Whole electrons as constraints: nitric acid (HNO₃) as the N–O2 bond stretches, (8e, 7o)

The model geometry is planar Cs, with these bond lengths in Å: N–O1 1.38; N–O2 1.19; N–O3 1.20; O1–H 0.97. Angles: O2–N–O1 114°, O3–N–O1 116°, H–O1–N 104°. Dihedral: O2–N–O1–H 180°. From there N–O2 is set to r = 1.19, 2.4, 3 and 3.8 Å, the pieces moving rigidly. At each point H is the Coulomb Hamiltonian of 8 electrons in the 7 active orbitals of a ¹A′ CASSCF/cc-pVDZ solution, with 12 inner orbitals (11 a′, 1 a″) kept full. This finite model is defined by its integrals in double precision, and its lower bounds say nothing about the continuum.

The active orbitals are rotated to diagonalize their Löwdin population on one side of the bond, A (O1, N, O3 and H), assigned to A if that exceeds ½, and made natural within each side. At 3.8 Å, A has orbitals 1, 2, 3, 4 and 5 of these (Cs labels):
1 (a′): mixed; N 2s 51%, N 2p 25%
2 (a′): σ(N–O3); O3 2p 55%, N 2p 39%
3 (a″): π(N–O3); O3 2p 61%, N 2p 36%
4 (a″): π*(N–O3); N 2p 56%, O3 2p 37%
5 (a′): σ*(N–O3); N 2p 35%, O3 2p 32%
6 (a″): O2 2pπ
7 (a′): O2 2p

E(r) is H's lowest singlet eigenvalue, in millihartree (mEh) from −279.602 hartree, and the stretching energy is E(3.8 Å) − E(1.19 Å). Do the density-matrix lower bounds share out fractions of an electron, and what does it buy to forbid that?

Energy bounds are rounded outwards (lower ones down, upper ones up). The gaps and percentages that follow come from the printed numbers.

⟨H⟩ is linear in the one- and two-electron density matrices (the moments), so its minimum under conditions that every state obeys is a lower bound, here certified in interval arithmetic. The minimizing moments are called the optimum. With annihilators a, occupations n = a†a and their total N, ⟨B†B⟩ ≥ 0 for any linear combination B of monomials aa (D), a†a† (Q) or a†a (G). For aaa (T1) or a†aa (T2), the three-electron terms cancel in ⟨B†B + BB†⟩ ≥ 0. The moments are spin-invariant, and obey the sum rules ⟨X(N − 8)⟩ = ⟨XS_z⟩ = 0 for X = 1 or a†a.

A count K, meaning a sum of occupations with integer coefficients, has integer eigenvalues, so ⟨(K − j)(K − j − 1)⟩ ≥ 0 for every whole j. This cut is linear in the moments. It says that if ⟨K⟩ has the fractional part f, then K's variance is at least f(1 − f), where G only asks for 0.

Full CI gives a numerically exact trial state Ψ, and a stretching energy of 147.212 mEh. Each lower bound below is followed by its gap to the trial energy, as a share of that. N_A counts the active electrons on A, and is listed by its mean and variance (rounded and uncertified). A ! marks a variance that no state could have.
r | E ≤ | N_A in Ψ | E ≥ by DQG | its N_A | E ≥ by DQG+T1+T2 | its N_A
1.19 Å | −0.338 | 5.498, 0.583 | −11.18 (7.4%) | 5.500, 0.564 | −0.998 (0.45%) | 5.498, 0.580
2.4 Å | 150.135 | 5.977, 0.024 | 142.77 (5.0%) | 5.963, 0.028 ! | 149.749 (0.26%) | 5.976, 0.024
3 Å | 146.831 | 5.998, 0.002 | 141.37 (3.7%) | 5.989, 0.003 ! | 146.622 (0.14%) | 5.998, 0.002
3.8 Å | 146.874 | 6.000, 0.000 | 141.71 (3.5%) | 5.991, 0.001 ! | 146.690 (0.12%) | 6.000, 0.000
So at 3.8 Å, DQG shares the charge between the sides as no state or mixture of states could.

At 3.8 Å, Ψ has the leading weights |2220020⟩ 0.478, |2220002⟩ 0.467, |2202020⟩ 0.016, |2202002⟩ 0.015 (digits are occupations), and the mean occupations 1.99, 1.97, 1.92, 0.08, 0.03, 1.01, 0.99. The DQG optimum has 1.99, 1.97, 1.91, 0.09, 0.03, 1.01, 1.00. Another singlet lies within 1 mEh of Ψ, so a difference in occupations need not be an error. A search over coefficients 0 and ±1 now adds, at first one at a time, cuts that are violated by over 0.001 (n with no arrow counts both spins). Each line describes the optimum under the cuts above it, only the first few are shown, and a sum marked ≈ was taken before rounding. From DQG, each line's cut is the best of up to six tried, except an opening one for N_A.

From DQG, where E ≥ 141.71:
K = N_A = n₁ + n₂ + n₃ + n₄ + n₅ has the mean 5.9914 and the variance 0.0011, below 0.9914×0.0086 = 0.0085 (in Ψ, 5.9999 and 0.0001). Imposing ⟨(K − 5)(K − 6)⟩ ≥ 0 gives E ≥ 142.14, with 8.3% of the gap closed.
K = n₁↑ + n₃ + n₄ + n₆↑ − n₂ − n₅ has the mean 1.508 and the variance 0.234, below 0.508×0.492 = 0.250 (in Ψ, 1.507 and 0.261). Imposing ⟨(K − 1)(K − 2)⟩ ≥ 0 gains next to nothing.
K = n₁↑ + n₃ + n₄ + n₅↑ − n₆ − n₇ has the mean 1.0179 and the variance 0.0082, below 0.0179×0.9821 = 0.0176 (in Ψ, 1.0161 and 0.0169). Imposing ⟨(K − 1)(K − 2)⟩ ≥ 0 gives E ≥ 142.41, with 14% of the gap closed so far.
K = n₂ + n₅ + n₆ + n₇↓ − n₁↑ − n₃ − n₄ has the mean 0.494 and the variance 0.205, below 0.494×0.506 = 0.250 (in Ψ, 0.504 and 0.261). Imposing ⟨K(K − 1)⟩ ≥ 0 gains next to nothing.
K = n₁↓ + n₃↑ + n₆ + n₇ has the mean 3.9530 and the variance 0.0405, below 0.9530×0.0470 = 0.0448 (in Ψ, 3.9574 and 0.0410). Imposing ⟨(K − 3)(K − 4)⟩ ≥ 0 gives E ≥ 142.51, with 15% of the gap closed so far.

At 2.4 Å, the orbitals are 1 [σ(N–O3), a′], 2 [σ(N–O3), a′], 3 [π(N–O3), a″], 4 [π*(N–O3), a″], 5 [σ*(N–O3), a′], 6 [O2 2pπ, a″] and 7 [O2 2p, a′], with the first 5 on A. Ψ has the leading weights |2220020⟩ 0.607, |2220002⟩ 0.314, |2202020⟩ 0.021, |2120021⟩ 0.017, and the mean occupations 1.98, 1.96, 1.92, 0.09, 0.03, 1.33, 0.69. The DQG optimum has 1.98, 1.95, 1.91, 0.10, 0.03, 1.34, 0.70.

From DQG, where E ≥ 142.77:
K = N_A = n₁ + n₂ + n₃ + n₄ + n₅ has the mean 5.9630 and the variance 0.0277, below 0.9630×0.0370 = 0.0356 (in Ψ, 5.9769 and 0.0238). Imposing ⟨(K − 5)(K − 6)⟩ ≥ 0 gives E ≥ 143.05, with 3.8% of the gap closed.
K = n₂↑ + n₅↑ + n₇↑ has the mean 1.3374 and the variance 0.2198, below 0.3374×0.6626 = 0.2236 (in Ψ, 1.3397 and 0.2290). Imposing ⟨(K − 1)(K − 2)⟩ ≥ 0 gains next to nothing.

The lower bounds after up to 32 such cuts each (at most 12 a round), with the share of each gap that the cut for N_A alone closes, and that all of them close (– if the search found none violated by over 0.001 at the start, or there was no gap):
r | DQG and cuts | N_A alone | all cuts | DQG+T1+T2 and cuts | N_A alone | all cuts
1.19 Å | −10.70 (7.0%) | – | 4.4% | −0.998 (0.45%) | – | –
2.4 Å | 143.06 (4.8%) | 3.8% (E ≥ 143.05) | 3.9% | 149.749 (0.26%) | – | –
3 Å | 142.09 (3.2%) | 6.8% (E ≥ 141.74) | 13% | 146.622 (0.14%) | – | –
3.8 Å | 142.88 (2.7%) | 8.3% (E ≥ 142.14) | 23% | 146.690 (0.12%) | – | –

At 3.8 Å, DQG with cuts (12 s, the whole search included) is still looser than DQG+T1+T2 without (4.3 s). In this orbital space the stretching energy is at least 141.71 − (−0.338) = 142.048 mEh by DQG, and at least 146.690 − (−0.338) = 147.028 by DQG+T1+T2.